Temple's bound by hand for the lowest Pᵉ level of charges −2, −3, +6 with masses 8, 1, ∞

Particles 1, 2 and 3 have charges −2, −3, +6 and masses 8, 1, ∞, and move in continuous space. With ħ = 1,
H = p₁²/16 + p₂²/2 − 12/r₁ − 18/r₂ + 6/r₁₂,
where r₁ and r₂ are measured from particle 3.
The Pᵉ sector has L = 1 and even parity. It has no s orbitals, so its continuum starts at E∞ = −144, the 2p energy of the pair (1, 3). Enclose its lowest level E₁ with a single exponential, relative to the binding energy B = E∞ − E₁.

Bounds are rounded outwards (lower ones down, upper ones up). Gaps and the final percentages come from the printed numbers.

The next level. Removing the positive term 6/r₁₂ lowers the first levels to −184.5 (2p2p), −162 (2p3p), −154.125 (2p4p) and −150.48 (2p5p). On 2p2p, 2p3p and 2p4p, r₁₂ has the matrix D ≈ [0.283514, −0.0969261, −0.0403553; −0.0969261, 0.697013, −0.208186; −0.0403553, −0.208186, 1.27923], and by Cauchy–Schwarz 1/r₁₂ is at least the operator that is D⁻¹ on them and 0 elsewhere (Bazley's projection). Adding 6D⁻¹ to their energies gives [−161.9511, 3.5192, 1.2841; 3.5192, −152.4028, 1.6729; 1.2841, 1.6729, −149.1219], with eigenvalues −163.144, −152.428 and −147.904. 2p5p and the higher states stay put, so, rounding down, E₂ ≥ −152.43. With no level in between, (H − E₁)(H + 152.43) ≥ 0, which is Temple's E₁ ≥ ⟨H⟩ − σ²/(−152.43 − ⟨H⟩) for a state with ⟨H⟩ < −152.43 and variance σ².

An uncorrelated function. Take φ = A exp(−48r₁ − 6r₂), with wⱼ = xⱼ + iyⱼ, A = w₁z₂ − z₁w₂ and θᵢ the angle at particle i:
Hφ/φ = −162 − 6/r₂ + 6/r₁₂.
Here ⟨1/r₂⟩ = 3 and ⟨1/r₁₂⟩ = 58184/19683, so ⟨H⟩ ≈ −162.00000 − 18.00000 + 17.73632 = −162.26368, which rounds up to −162.263. Also ⟨1/r₁₂²⟩ ≈ 11.519, ⟨1/r₂²⟩ = 12 and ⟨1/(r₂r₁₂)⟩ = 8456/729. The covariances of 1/r₂ and 1/r₁₂ are
[3.0000, 2.7313; 2.7313, 2.7807].
Weighted by the coefficients in Hφ/φ, the diagonal gives 108.000 + 100.105 and the cross terms −196.654, so σ² ≈ 11.45. Subtracting 11.45/9.833 gives −163.428 ≤ E₁ ≤ −162.263.

A correlated function. Take φ = A exp(−48r₁ − 7r₂ + 0.75r₁₂):
Hφ/φ ≈ −168.8164 − 4/r₂ + 4.3125/r₁₂ + 4.5 cos θ₁ + 5.25 cos θ₂.
Here ⟨1/r₂⟩ ≈ 3.1309, ⟨1/r₁₂⟩ ≈ 3.0695, ⟨cos θ₁⟩ ≈ 0.14352 and ⟨cos θ₂⟩ ≈ 0.98415, so ⟨H⟩ ≈ −168.8164 − 12.5236 + 13.2372 + 0.6458 + 5.1668 = −162.2902, which rounds up to −162.290. The covariances of 1/r₂, 1/r₁₂, cos θ₁ and cos θ₂ are
[3.2873, 2.9431, 0.12263, −0.039437; 2.9431, 2.9707, −0.0053092, −0.036406; 0.12263, −0.0053092, 0.19646, −0.0015169; −0.039437, −0.036406, −0.0015169, 0.0012213].
Weighted by the coefficients in Hφ/φ, the diagonal gives 52.60 + 55.25 + 3.98 + 0.03 and the cross terms −106.22, so σ² ≈ 5.64. Subtracting 5.64/9.86 gives −162.863 ≤ E₁ ≤ −162.290.

For scale, a separate calculation with 111 Hylleraas terms gives −162.315923 ≤ E₁ ≤ −162.315900, whose upper end gives B ≈ 18.3. These are several choices of exp(−αr₁ − βr₂ + γr₁₂), some tuned on a coarse grid:
choice | α, β, γ | E₁ ≤ | σ² | E₁ ≥ | gap/B
hydrogenic | 48, 9, 0 | −158.338 | 209 | −193.8 | 1.9
tuned for ⟨H⟩ at γ = 0 | 48, 6, 0 | −162.263 | 11.45 | −163.428 | 0.064
tuned for Temple at γ = 0 | 48, 6, 0 | −162.263 | 11.45 | −163.428 | 0.064
tuned for ⟨H⟩ | 48, 7, 0.8 | −162.2929 | 5.635 | −162.865 | 0.031
tuned for Temple | 48, 7, 0.75 | −162.290 | 5.64 | −162.863 | 0.031
exact cusps | 48, 9, 8/3 | −161.942 | 49.0 | −167.10 | 0.28

One more term, ψ = (1 + t f) A exp(−48r₁ − 7r₂ + 0.75r₁₂), with t chosen for the lower bound:
f | t | E₁ ≤ | σ² | E₁ ≥ | gap/B
r₁₂² | −0.2 | −162.258 | 5.54 | −162.822 | 0.031
r₁r₂ cos θ₃ | 0.81 | −162.297 | 4.52 | −162.756 | 0.025
r₂² | 0.6 | −162.2388 | 5.731 | −162.824 | 0.032
The table leaves out f = r₁₂, (r₁ − r₂)², r₁r₂, r₁, r₂ and (r₁₂ − r₂), each of which removes under 3% of the lower bound's error. For f = r₁r₂ cos θ₃, in Lehmann's form, E₁ ≥ −152.43 + ‖(H + 152.43)ψ‖²/⟨ψ|H + 152.43|ψ⟩ ≈ −152.43 − (102.86 − 2.4503t + 1.4562t²)/(9.8603 + 0.012460t − 0.012365t²), which at t = 0.81 is at least −162.756.

Measured from −162.315900, that function's upper bound is 0.10% of B higher and its lower bound 2.4% lower, against 120% without repulsion. Bazley's small matrix itself gives E₁ ≥ −163.15, which is 4.6% lower.